Two-sided bounds on the four lowest S levels of charges −2/3, −1/3, +2 with masses 2, 1, ∞

Particles 1, 2 and 3 have charges −2/3, −1/3, +2 and masses 2, 1, ∞, and move in continuous space. With ħ = 1,
H = p₁²/4 + p₂²/2 − 4/(3r₁) − 2/(3r₂) + 2/(9r₁₂),
where r₁ and r₂ are measured from particle 3.
The S sector has L = 0 and even parity. Its continuum starts at E∞ = −16/9, the 1s energy of the pair (1, 3). Enclose its lowest levels E₁ ≤ E₂ ≤ E₃ ≤ E₄, relative to the binding energies Bₖ = E∞ − Eₖ.

Bounds and the final ranges are rounded outwards (lower ends down, upper ends up). Gaps, shortfalls and percentages in the text come from the printed numbers, unless stated otherwise.

Dropping the repulsion. Removing the positive term 2/(9r₁₂) lowers every level and leaves the hydrogenic energies −16/(9n₁²) − 2/(9n₂²), of which those with both particles above 1s lie in the continuum. So E₁ ≥ −2.00000 (1s1s), E₂ ≥ −1.83334 (1s2s), E₃ ≥ −1.80247 (1s3s), E₄ ≥ −1.79167 (1s4s) and E₅ ≥ −1.78667 (1s5s). Particle 1's orbital is named first. The radial functions begin 1s ∝ exp(−(8/3)r₁), 1s ∝ exp(−(2/3)r₂), 2s ∝ (1 − (1/3)r₂) exp(−(1/3)r₂), 3s ∝ (1 − (4/9)r₂ + 0.0329r₂²) exp(−(2/9)r₂) and 4s ∝ (1 − 0.5r₂ + (1/18)r₂² − 0.00154r₂³) exp(−(1/6)r₂).

Bazley's projection. Part of the repulsion can be put back: summed over the lowest j of these states, Cauchy–Schwarz gives 1/r₁₂ ≥ Σ |m⟩(D⁻¹)ₘₙ⟨n| with Dₘₙ = ⟨m|r₁₂|n⟩. For 1s1s, 1s2s, 1s3s and 1s4s,
D ≈ [2.34, −0.820, −0.356, −0.215; −0.820, 9.02, −2.77, −1.18; −0.356, −2.77, 20.3, −5.70; −0.215, −1.18, −5.70, 36.0],
(2/9)D⁻¹ ≈ [0.0993, 0.0103, 0.00357, 0.00150; 0.0103, 0.0271, 0.00434, 0.00164; 0.00357, 0.00434, 0.0122, 0.00209; 0.00150, 0.00164, 0.00209, 0.00657],
whose diagonal keeps 72%, 76%, 76% and 72% of their mean repulsions 0.137, 0.0357, 0.0161 and 0.00910. Adding such a matrix, unrounded, to the j energies and diagonalizing gives the bounds below, for some of the j tried. States left out keep their energies, and are named in brackets where they set a bound.
j | up to | E₁ ≥ | E₂ ≥ | E₃ ≥ | E₄ ≥ | E₅ ≥
1 | 1s1s | −1.90498 | −1.83334 (1s2s) | −1.80247 (1s3s) | −1.79167 (1s4s) | −1.78667 (1s5s)
2 | 1s2s | −1.90269 | −1.80706 | −1.80247 (1s3s) | −1.79167 (1s4s) | −1.78667 (1s5s)
3 | 1s3s | −1.90212 | −1.80667 | −1.79167 (1s4s) | −1.78979 | −1.78667 (1s5s)
4 | 1s4s | −1.90189 | −1.80653 | −1.79009 | −1.78667 (1s5s) | −1.78396 (1s6s)
5 | 1s5s | −1.90177 | −1.80646 | −1.79006 | −1.78452 | −1.78396 (1s6s)
6 | 1s6s | −1.90171 | −1.80642 | −1.79005 | −1.78452 | −1.78232 (1s7s)
7 | 1s7s | −1.90166 | −1.80640 | −1.79004 | −1.78451 | −1.78202
16 | 1s16s | −1.90156 | −1.80635 | −1.79001 | −1.78450 | −1.78202

Temple and Lehmann. Take the bound on E₅ as ρ = −1.78202. No level lies between E₄ and ρ, so (H − E₄)(H + 1.78202) ≥ 0. Any ψ with ⟨H⟩ < −1.78202 and variance σ² then gives E₄ ≥ ⟨H⟩ − σ²/(−1.78202 − ⟨H⟩). Temple's bound uses the fourth Rayleigh–Ritz function, and Lehmann's the function that maximizes the right-hand side, among
ψ = P(Ω) exp(−2.667r₁ − 0.085r₂) + P(Ω − 2) exp(−2.667r₁ − 0.48r₂) + P(Ω − 1) exp(−3.1r₁ − 3.1r₂),
where each P(n) is any polynomial of degree n in r₁, r₂, r₁₂ (absent for n < 0). For φ = exp(−2.667r₁ − 0.085r₂), with θᵢ the angle at particle i,
Hφ/φ ≈ −1.7818 + 1.67e-4/r₁ − 0.582/r₂ + 2/(9r₁₂),
[H, r₁₂]φ/φ ≈ −1.5/r₁₂ + 1.33 cos θ₁ + 0.085 cos θ₂,
so a factor 1 + (4/27)r₁₂ cancels φ's pole at r₁₂ = 0. The table gives the Ritz upper bound, that function's variance, the two lower bounds, and the gap from Lehmann to Ritz.
Ω | terms | Ritz | σ² | Temple | Lehmann | gap/B₄ | seconds
1 | 5 | 0.5600 | 11.3 | – | – | – | 0.01
2 | 15 | −1.782216 | 0.00688 | −37 | −1.7883 | 0.97 | 0.02
3 | 34 | −1.783871 | 3.11e-4 | −1.96 | −1.78462 | 0.12 | 0.06
4 | 65 | −1.784007 | 4.05e-5 | −1.805 | −1.78423 | 0.036 | 0.2
5 | 111 | −1.784018 | 1.604e-6 | −1.78483 | −1.784046 | 0.0045 | 0.5
6 | 175 | −1.7840192 | 1.01e-7 | −1.784070 | −1.7840218 | 4.2e-4 | 1
7 | 260 | −1.78401924 | 3.18e-9 | −1.7840209 | −1.78401975 | 8.2e-5 | 4
Up to Ω = 1 the Ritz value exceeds −1.78202, so no lower bound is given. Interval arithmetic certifies −1.78401975 ≤ E₄ ≤ −1.78401924, and the upper bound gives the scale B₄ ≈ 0.006241.

A certificate of 11 terms:
ψ = (1 − 0.305r₂ + 0.0219r₂² − 0.000396r₂³) exp(−2.667r₁ − 0.085r₂) + (−0.132r₂ + 0.0162r₁₂) exp(−2.667r₁ − 0.48r₂) + (−0.204r₂ + 0.107r₁₂ − 0.373r₂² + 0.436r₂r₁₂ + 0.0463r₁r₁₂) exp(−3.1r₁ − 3.1r₂)
has ⟨H⟩ ≈ −1.783564 and σ² ≈ 1.98e-6. Subtracting 1.98e-6/0.001544 gives E₄ ≥ −1.78485, which is 0.13 B₄ short of the upper bound. Refitting without each term in turn, with unrounded coefficients, multiplies the shortfall by 2.3, 2.9, 3.6, 4.8, 1.2, 1.1, 1.1, 1.1, 1.1, 1.3, 1.0. With so few terms the bound is still weaker than Bazley's −1.78450.

Where the slack in E₄ is. By quadrature, each range of the larger distance holds these shares of the Ritz function's probability and variance:
max(r₁, r₂) | probability at Ω = 5 | σ² at Ω = 2 | σ² at Ω = 5
below 0.2 | < 0.1% | 12.0% | 34.9%
0.2 to 3 | 0.5% | 86.1% | 61.2%
3 to 50 | 34.1% | 1.9% | 3.7%
50 to 100 | 64.9% | < 0.1% | 0.1%
above 100 | 0.5% | < 0.1% | 0.1%

Level 3. The lower bound on E₄, rounded down, now serves as ρ = −1.78402, with
ψ = P(Ω) exp(−2.67r₁ − 0.19r₂) + P(Ω − 2) exp(−2.67r₁ − 0.71r₂) + P(Ω − 1) exp(−3.1r₁ − 3.1r₂). Its first term has Hφ/φ ≈ −1.8003 + 0.00167/r₁ − 0.477/r₂ + 2/(9r₁₂).
Ω | terms | Ritz | σ² | Temple | Lehmann | gap/B₃ | seconds
1 | 5 | 0.007 | 1.23 | – | – | – | 0.01
2 | 15 | −1.78768 | 0.00131 | −2.15 | −1.804 | 1.5 | 0.02
3 | 34 | −1.78886 | 9.17e-5 | −1.808 | −1.7906 | 0.16 | 0.06
4 | 65 | −1.788913 | 4.54e-6 | −1.78985 | −1.789013 | 0.0090 | 0.2
5 | 111 | −1.7889150 | 1.82e-7 | −1.788953 | −1.7889231 | 7.3e-4 | 0.5
6 | 175 | −1.7889150 | 1.28e-8 | −1.7889177 | −1.7889163 | 1.2e-4 | 1
7 | 260 | −1.788915065 | 3.41e-9 | −1.78891577 | −1.78891546 | 3.5e-5 | 4
Up to Ω = 1 the Ritz value exceeds −1.78402, so no lower bound is given. So −1.78891546 ≤ E₃ ≤ −1.788915065, and the upper bound gives the scale B₃ ≈ 0.01114.

A certificate of 10 terms:
ψ = (r₂² + 0.045r₁r₂ − 0.07r₂³ − 0.0038r₁r₂r₁₂) exp(−2.67r₁ − 0.19r₂) + (−37 − 10r₂ − 1.8r₁₂) exp(−2.67r₁ − 0.71r₂) + (−5.9 − 15r₂r₁₂ − 5.8r₁r₁₂) exp(−3.1r₁ − 3.1r₂)
has ⟨H⟩ ≈ −1.78917 and σ² ≈ 2.44e-5. Subtracting 2.44e-5/0.00515 gives E₃ ≥ −1.7940, which is 0.46 B₃ short of the upper bound. Refitted without each term in turn, the shortfall grows by factors of 2.4, 1.3, 3.1, 1.5, 1.8, 1.7, 1.2, 1.3, 1.2, 1.3. With so few terms the bound is still weaker than Bazley's −1.79001.

Uncertified moments of three trial functions for E₃, where a cusp is the mean logarithmic slope of ψ at contact:
function | Ritz, Ω = 2 | Lehmann, Ω = 2 | Ritz, Ω = 7
⟨r₁⟩ | 0.5618 | 0.5623 | 0.5626
⟨r₂⟩ | 23.11 | 22.63 | 29.93
⟨r₁₂⟩ | 23.12 | 22.63 | 29.94
⟨1/r₁₂⟩ | 0.07287 | 0.04857 | 0.04945
cusp in r₁ (Kato's value: −8/3) | −2.670 | −2.668 | −2.667
cusp in r₂ (Kato's value: −2/3) | −0.1195 | −1.238 | −0.6667
cusp in r₁₂ (Kato's value: 4/27) | 0.119 | 0.155 | 0.147

Level 2. The lower bound on E₃, rounded down, now serves as ρ = −1.789, with
ψ = P(Ω) exp(−2.67r₁ − 0.38r₂) + P(Ω − 1) exp(−3.1r₁ − 3.1r₂). Its first term has Hφ/φ ≈ −1.8544 + 0.00167/r₁ − 0.287/r₂ + 2/(9r₁₂).
Ω | terms | Ritz | σ² | Temple | Lehmann | gap/B₂ | seconds
1 | 5 | −1.781 | 0.0242 | – | – | – | 0.01
2 | 14 | −1.8003 | 0.00449 | −2.20 | −1.831 | 1.2 | 0.02
3 | 30 | −1.8026 | 0.00113 | −1.886 | −1.8050 | 0.095 | 0.05
4 | 55 | −1.80297 | 1.63e-4 | −1.815 | −1.80323 | 0.010 | 0.1
5 | 91 | −1.803020 | 2.93e-5 | −1.8052 | −1.803047 | 0.0011 | 0.3
6 | 140 | −1.8030251 | 2.61e-6 | −1.80322 | −1.8030283 | 1.3e-4 | 1
7 | 204 | −1.80302564 | 3.48e-7 | −1.803051 | −1.80302626 | 2.5e-5 | 2
8 | 285 | −1.80302568 | 2.88e-8 | −1.8030278 | −1.80302591 | 9.1e-6 | 5
Up to Ω = 1 the Ritz value exceeds −1.789, so no lower bound is given. At Ω = 2, by the unrounded values, Lehmann gives up about 2.3e-4 in ⟨H⟩ to cut σ² from 0.00449 to 3.40e-4. So −1.80302591 ≤ E₂ ≤ −1.80302568, and the upper bound gives the scale B₂ ≈ 0.02525.

A certificate of 9 terms:
ψ = (1 − 0.14r₂ − 0.019r₁r₂ + 0.022r₁r₁₂ − 0.0062r₂³ − 0.00057r₁r₁₂²) exp(−2.67r₁ − 0.38r₂) + (−0.22r₂ + 0.16r₁₂ + 0.38r₂r₁₂) exp(−3.1r₁ − 3.1r₂)
has ⟨H⟩ ≈ −1.80254 and σ² ≈ 1.26e-4. Subtracting 1.26e-4/0.01354 gives E₂ ≥ −1.8119, which is 0.35 B₂ short of the upper bound. Refitted without each term in turn, the shortfall grows by factors of 3.9, 2.3, 1.3, 1.3, 10, 1.2, 1.3, 1.9, 1.6. With so few terms the bound is still weaker than Bazley's −1.80635.

What mattered for E₂. With the space at Ω = 5 restricted in one way at a time, the unrounded bounds lie this far from the unrounded Ritz value at Ω = 8, in units of B₂:
restriction | terms | Ritz above | Lehmann below
full space | 91 | 2.2e-4 | 8.3e-4
without exp(−3.1r₁ − 3.1r₂) | 56 | 4.8e-4 | 0.051
no r₁₂ in P | 36 | 0.0018 | 0.26
even powers of r₁₂ in P | 56 | 3.9e-4 | 0.20
P linear in r₁₂ | 61 | 2.5e-4 | 0.043
P quadratic in r₁₂ | 77 | 2.2e-4 | 0.0033
exact cusps for each exponential | 58 | 0.0043 | 0.027

Level 1. The lower bound on E₂, rounded down, now serves as ρ = −1.8031, with
ψ = P(Ω) exp(−2.67r₁ − 0.75r₂) + P(Ω − 1) exp(−4.5r₁ − 4.5r₂). Its first term has Hφ/φ ≈ −2.0635 + 0.00167/r₁ + 1/(12r₂) + 2/(9r₁₂).
Ω | terms | Ritz | σ² | Temple | Lehmann | gap/B₁ | seconds
0 | 1 | −1.844 | 0.0328 | −2.65 | −2.65 | 7.8 | 0.01
1 | 5 | −1.877 | 0.0124 | −2.05 | −1.915 | 0.37 | 0.01
2 | 14 | −1.8808 | 0.00201 | −1.907 | −1.8835 | 0.026 | 0.02
3 | 30 | −1.88114 | 2.84e-4 | −1.8848 | −1.88154 | 0.0039 | 0.04
4 | 55 | −1.881174 | 3.28e-5 | −1.88160 | −1.881227 | 5.1e-4 | 0.1
6 | 140 | −1.88117602 | 3.45e-7 | −1.8811805 | −1.88117691 | 8.6e-6 | 1
8 | 285 | −1.881176034 | 6.82e-9 | −1.881176122 | −1.881176070 | 3.5e-7 | 5
At Ω = 2, by the unrounded values, Lehmann gives up about 2.6e-4 in ⟨H⟩ to cut σ² from 0.00201 to 2.21e-4. So −1.881176070 ≤ E₁ ≤ −1.881176034, and the upper bound gives the scale B₁ ≈ 0.1034.

A certificate of 8 terms:
ψ = (1 + 0.11r₂ + 0.12r₁₂ + 0.084r₂² − 0.031r₁r₂ + 0.034r₁r₁₂ − 0.033r₁₂² + 0.0028r₁₂³) exp(−2.67r₁ − 0.75r₂)
has ⟨H⟩ ≈ −1.88085 and σ² ≈ 1.14e-4. Subtracting 1.14e-4/0.07775 gives E₁ ≥ −1.8824, which is 0.012 B₁ short of the upper bound. Refitted without each term in turn, the shortfall grows by factors of 360, 9.8, 19, 29, 2.3, 2.6, 6.4, 2.7.

Lehmann's bound on E₁ at Ω = 4, with other proved values of ρ, each rounded down, and its shortfall from the upper bound −1.881176034:
level that ρ bounds, and how | ρ | E₁ ≥ | shortfall/B₁
E₂, no repulsion | −1.8334 | −1.881262 | 8.3e-4
E₂, Bazley, j = 16 | −1.8064 | −1.881229 | 5.1e-4
E₂, as above | −1.8031 | −1.881227 | 4.9e-4

Bazley's slack. At j = 16, with an eigenvector of about 0.993 1s1s − 0.11 1s2s − 0.031 1s3s − 0.015 1s4s + …, the bound E₁ ≥ −1.90156 falls short of the best upper bound by 0.20 B₁. By the unrounded bounds, adding the single state 2s2s recovers 0.0063% of the shortfall, 2p2p 0.32%, 2p3p 0.035% and 3p2p 0.049%. Adding 2s3s or 3s2s recovers under 0.001%. These gains needn't add, and these states together recover 0.50%.

What follows. Far out, particle 2 feels −4/(9r), so B = 0.0987654320…/ν² defines an effective quantum number ν. The last 3 columns show how far each lower bound falls short of the best upper one, divided by that level's scale.
k | Bₖ | ν | no repulsion | Bazley | Lehmann
1 | 0.103398256 to 0.103398293 | 0.977 to 0.978 | 1.1 | 0.20 | 3.5e-7
2 | 0.02524790 to 0.02524814 | 1.977 to 1.978 | 1.2 | 0.13 | 9.1e-6
3 | 0.011137287 to 0.011137683 | 2.977 to 2.978 | 1.2 | 0.098 | 3.5e-5
4 | 0.00624146 to 0.00624198 | 3.977 to 3.978 | 1.2 | 0.077 | 8.2e-5